Handy–Bessis bounds for the potential 5x² + 10x on −1 < x < 1

A particle is held in −1 < x < 1 by hard walls, where ψ = 0. It has H = ½p² + V, with V = 5x² + 10x and ħ = m = 1. Bound the lowest level, E₀.

Bounds, including derived ones, are rounded outwards (lower ones down, upper ones up). Widths come from the printed numbers.

The lowest state has no node, so μₜ = ∫xᵗψ dx are the moments of a positive measure. For a test function h, (H − E)h = R with
  R = −0.5h″ + (5x² + 10x − E)h.
At E = E₀, ∫Rψ dx = −σ₋h(−1) − σ₊h(1), where σ₋ = 0.5|ψ′| at x = −1 and σ₊ = 0.5|ψ′| at x = 1. Taking h = xᵗ gives
  5μₜ₊₂ + 10μₜ₊₁ − Eμₜ − 0.5t(t − 1)μₜ₋₂ + σ₋·(−1)ᵗ + σ₊ = 0
With μ₀ = 1, in terms of E, μ₁, μ₂ and μ₃,
  σ₊ = 0.5E − 5μ₁ + 0.5Eμ₁ − 7.5μ₂ − 2.5μ₃
  σ₋ = 0.5E − 5μ₁ − 0.5Eμ₁ + 2.5μ₂ + 2.5μ₃
  μ₄ = 0.2 − 0.2E + 2μ₁ + μ₂ + 0.2Eμ₂ − 2μ₃
  μ₅ = −0.4 + 0.4E − 3.4μ₁ − 0.2Eμ₁ − 0.4Eμ₂ + 5μ₃ + 0.2Eμ₃

Their Hankel matrix must be positive, also when weighted by 1 − x². For instance,
  μ₂μ₄ − μ₃² = 0.2μ₂ − 0.2Eμ₂ + 2μ₁μ₂ + μ₂² + 0.2Eμ₂² − 2μ₂μ₃ − μ₃² ≥ 0
Where that fails, some h has R > 0 and is not negative at a wall, which the integral above forbids at E₀. At E = −3,
  h = −x² + 1.1
  h″ = −2
  R = −5x⁴ − 10x³ + 2.5x² + 11x + 4.3
R is positive for −1 < x < 1, with minimum 0.051 at x ≈ −0.681. As h > 0 too, the local energy E + R/h exceeds E, and E₀ > −3 (Barta).
At E = −0.27,
  h = −x⁸ − 0.1x⁷ + 3.5x⁶ − 1.6x⁵ − 4.6x⁴ + 5.31x³ + 0.438x² − 3.599x + 1.6734
  h″ = −56x⁶ − 4.2x⁵ + 105x⁴ − 32x³ − 55.2x² + 31.86x + 0.876
  R = −5x¹⁰ − 10.5x⁹ + 16.23x⁸ + 26.973x⁷ − 10.055x⁶ − 17.782x⁵ + 1.548x⁴ + 3.8187x³ + 0.09526x² − 0.16773x + 0.013818
R is positive for −1 < x < 1, with minimum 4.7×10⁻⁴ at x ≈ −0.421. Also h > 0, so E₀ > −0.27.
At E = 0,
  h = −x⁶ + 2x⁵ + 3x⁴ − 4x³ − 0.07x² + 2.84x − 1.089
  h″ = −30x⁴ + 40x³ + 36x² − 24x − 0.14
  R = −5x⁸ + 35x⁶ + 10x⁵ − 25.35x⁴ − 6.5x³ + 4.955x² + 1.11x + 0.07
R is positive for −1 < x < 1, with minimum 0.0077 at x ≈ −0.683. Here h(−1) = 0.001 and h(1) = 1.681, and h changes sign at x ≈ 0.472 and just inside the wall. Kept only where h < 0, so that hR < 0, the test function is a trial state of energy below E, so E₀ < 0.
At E = −0.23,
  h = x⁸ − 0.1x⁷ − 4x⁶ + 2x⁵ + 5.35x⁴ − 6.04x³ − 0.47x² + 4.142x − 1.8776
  h″ = 56x⁶ − 4.2x⁵ − 120x⁴ + 40x³ + 64.2x² − 36.24x − 0.94
  R = 5x¹⁰ + 9.5x⁹ − 20.77x⁸ − 30.023x⁷ + 17.83x⁶ + 25.86x⁵ − 1.5195x⁴ − 5.3792x³ − 0.1761x² + 0.29666x + 0.038152
R is positive for −1 < x < 1, with minimum 0.0016 at x ≈ −0.655. Here h(−1) = 0.0004 and h(1) = 0.0044, and h changes sign at x ≈ 0.830 and just inside the wall, so E₀ < −0.23.
The table has the best bounds found as more moments are used, each with an exactly checked h. Diagonalization guides the search for E. The interval's width is relative to the first excitation energy, E₁ − E₀ ≈ 6.38.

moments up to | matrix size | E₀ | width | seconds
x² | 2 | ≥ −5.1 | — | 0.05
x⁴ | 3 | ≥ −2.7 | — | 0.05
x⁶ | 4 | [−1.2, 3.9] | 0.80 | 0.07
x⁸ | 5 | [−0.50, −0.09] | 0.064 | 0.07
x¹⁰ | 6 | [−0.268, −0.235] | 0.0052 | 0.08
x¹² | 7 | [−0.2594, −0.2532] | 9.7×10⁻⁴ | 0.1
x¹⁴ | 8 | [−0.25606, −0.25528] | 1.2×10⁻⁴ | 0.1
x¹⁶ | 9 | [−0.255719, −0.255659] | 9.4×10⁻⁶ | 0.1
x²⁰ | 11 | [−0.25568912, −0.25568901] | 1.7×10⁻⁸ | 0.2

With moments up to x⁸: without the matrix weighted by 1 − x², only E₀ ≥ −4.1 is found.

Let E* be the lowest level for V = 2.5x² + 10x. With test functions h,
  R = −0.5h″ + (2.5x² + 10x − E)h
  2.5μₜ₊₂ + 10μₜ₊₁ − Eμₜ − 0.5t(t − 1)μₜ₋₂ + σ₋·(−1)ᵗ + σ₊ = 0
  σ₊ = 0.5E − 5μ₁ + 0.5Eμ₁ − 6.25μ₂ − 1.25μ₃
  σ₋ = 0.5E − 5μ₁ − 0.5Eμ₁ + 3.75μ₂ + 1.25μ₃
  μ₄ = 0.4 − 0.4E + 4μ₁ + μ₂ + 0.4Eμ₂ − 4μ₃
At E = −1,
  h = x⁶ − 0.5x⁵ − 2.3x⁴ + 2.4x³ + 0.7x² − 1.695x + 0.807
  h″ = 30x⁴ − 10x³ − 27.6x² + 14.4x + 1.4
  R = 2.5x⁸ + 8.75x⁷ − 9.75x⁶ − 17.5x⁵ + 8.45x⁴ + 10.1625x³ − 0.4325x² − 0.825x + 0.107
R is positive for −1 < x < 1, with minimum 0.0038 at x ≈ −0.515. Also h > 0, so E* > −1.
At E = −0.65,
  h = −x⁶ + 0.4x⁵ + 2.1x⁴ − 1.8x³ − 0.46x² + 1.46x − 0.579
  h″ = −30x⁴ + 8x³ + 25.2x² − 10.8x − 0.92
  R = −2.5x⁸ − 9x⁷ + 8.6x⁶ + 16.76x⁵ − 2.785x⁴ − 6.12x³ + 0.2535x² + 0.559x + 0.08365
R is positive for −1 < x < 1, with minimum 0.0097 at x ≈ −0.767. Here h(−1) = 0.001 and h(1) = 0.121, and h changes sign at x ≈ 0.601 and just inside the wall, so E* < −0.65.
Moments up to x²⁰ put E* in [−0.79432424, −0.79432415], and E* − E₀ in [−0.53863523, −0.53863503].